Glauber dynamics of the Ising model with mixed couplings on the stack of honeycomb layers

Every site of the stack of honeycomb layers (each site has 3 in-plane bonds and 2 interlayer bonds) has a spin + or −. A configuration's weight has a factor 3/5 per in-plane bond with equal spins and 3/2 per interlayer bond with equal spins. At rate 1 each site is redrawn given the rest. Bound the generator's least nonzero decay rate Δ, for all large periodic systems whose sides are multiples of 6 cells.

All bounds and ranges are rounded outwards (lower limits down, upper ones up).

Dobrushin's bound. A one-site difference between two coupled copies heals at rate 1. It spreads to a neighbour no faster than its influence, the total variation by which it changes that neighbour's law. So Δ ≥ 1 − Σ influence. Throughout, outside neighbours are treated as independent, even if shared or adjacent, which only adds cases. A site's law, as one neighbour (the partner) changes, with one row for each value of its odds:
other neighbours | odds +:− without the partner | P(+) if the partner is +, − | influence (decimals rounded up)
in-plane bond (largest only):
in-plane ++, interlayer ++ | 81:100 | 243/743, 27/47 | 0.2475
in-plane ++, interlayer +− | 9:25 | 27/152, 3/8 | 15/76
in-plane ++, interlayer −− | 4:25 | 12/137, 4/19 | 320/2603
in-plane +−, interlayer ++ | 9:4 | 27/47, 15/19 | 192/893
in-plane +−, interlayer +− | 1:1 | 3/8, 5/8 | 1/4
in-plane +−, interlayer −− | 4:9 | 4/19, 20/47 | 192/893
in-plane −−, interlayer +− | 25:9 | 5/8, 125/152 | 15/76
in-plane −−, interlayer −− | 100:81 | 20/47, 500/743 | 0.2475
interlayer bond:
in-plane +++, interlayer + | 81:250 | 243/743, 27/152 | 0.1495
in-plane +++, interlayer − | 18:125 | 27/152, 12/137 | 0.0901
in-plane ++−, interlayer + | 9:10 | 27/47, 3/8 | 75/376
in-plane ++−, interlayer − | 2:5 | 3/8, 4/19 | 25/152
in-plane +−−, interlayer + | 5:2 | 15/19, 5/8 | 25/152
in-plane +−−, interlayer − | 10:9 | 5/8, 20/47 | 75/376
in-plane −−−, interlayer + | 125:18 | 125/137, 125/152 | 0.0901
in-plane −−−, interlayer − | 250:81 | 125/152, 500/743 | 0.1495
Here 1 − (3·1/4 + 2·75/376) is −7/47, so it fails.

Pairs. Minus the generator is a sum H of projectors hₓ = 1 − (conditional average over site x), which commute unless adjacent, so H² ≥ H + Σ{h,h′} over bonds. Also {h,h′} ≥ −c(h + h′), with c the two sites' maximal correlation given the rest. The largest distinct values:
bond | their odds without each other | joint weights | c²
in-plane | 1:1, 1:1 | [[3,5], [5,3]] | 16²/(8·8·8·8) = 1/16
interlayer | 9:10, 9:10 | [[81,60], [60,100]] | 4500²/(141·160·141·160) = 5625/141376
So the largest c on each bond equals the largest influence, and this gains nothing on Dobrushin.

Clusters. A semidefinite program shares the products in H² among the bonds and the connected sets of k sites, so that each set's Σb{h,h′} + Σah is ≥ 0 for every boundary. Then Δ ≥ 1 − Σa, summed over the sets that contain a site.
k | shapes | boundary cases | Δ ≥ (each a constant) | Δ ≥ (each a depends on the neighbours) | unknowns in the latter | seconds
2 | 2 | 81 | fails (≈ −0.15) | fails (≈ −0.034) | 34 | 0.03
3 | 3 | 927 | fails (≈ −0.10) | fails (≈ −0.0061) | 163 | 1

Upper bound. Δ ≤ ⟨H²⟩/⟨H⟩ for any test function. Take Σεₓuₓ, with u = 1, −1 on +, − and ε changing sign across in-plane bonds only. With dₓ = hₓuₓ, the ratio is 1 + 2Σ_bonds Re(ε*ε′)⟨dd′⟩/Σ_sites |ε|²⟨d²⟩. Each average lies between its extremes over all boundary conditions of a surrounding patch:
patch | ⟨d²⟩ | ⟨dd′⟩ in-plane | ⟨dd′⟩ interlayer | Δ ≤
10 sites (0.02 s) | 0.512 to 0.844 | 0.081 to 0.194 | −0.153 to −0.062 | 0.566
14 sites (0.04 s) | 0.543 to 0.814 | 0.087 to 0.184 | −0.145 to −0.067 | 0.515
20 sites (0.7 s) | 0.573 to 0.801 | 0.096 to 0.173 | −0.137 to −0.073 | 0.459
Per cell, the last is 1 + (−6·0.096 − 4·0.073)/(2·0.801). So Δ ≤ 0.459, and none of these lower bounds is positive.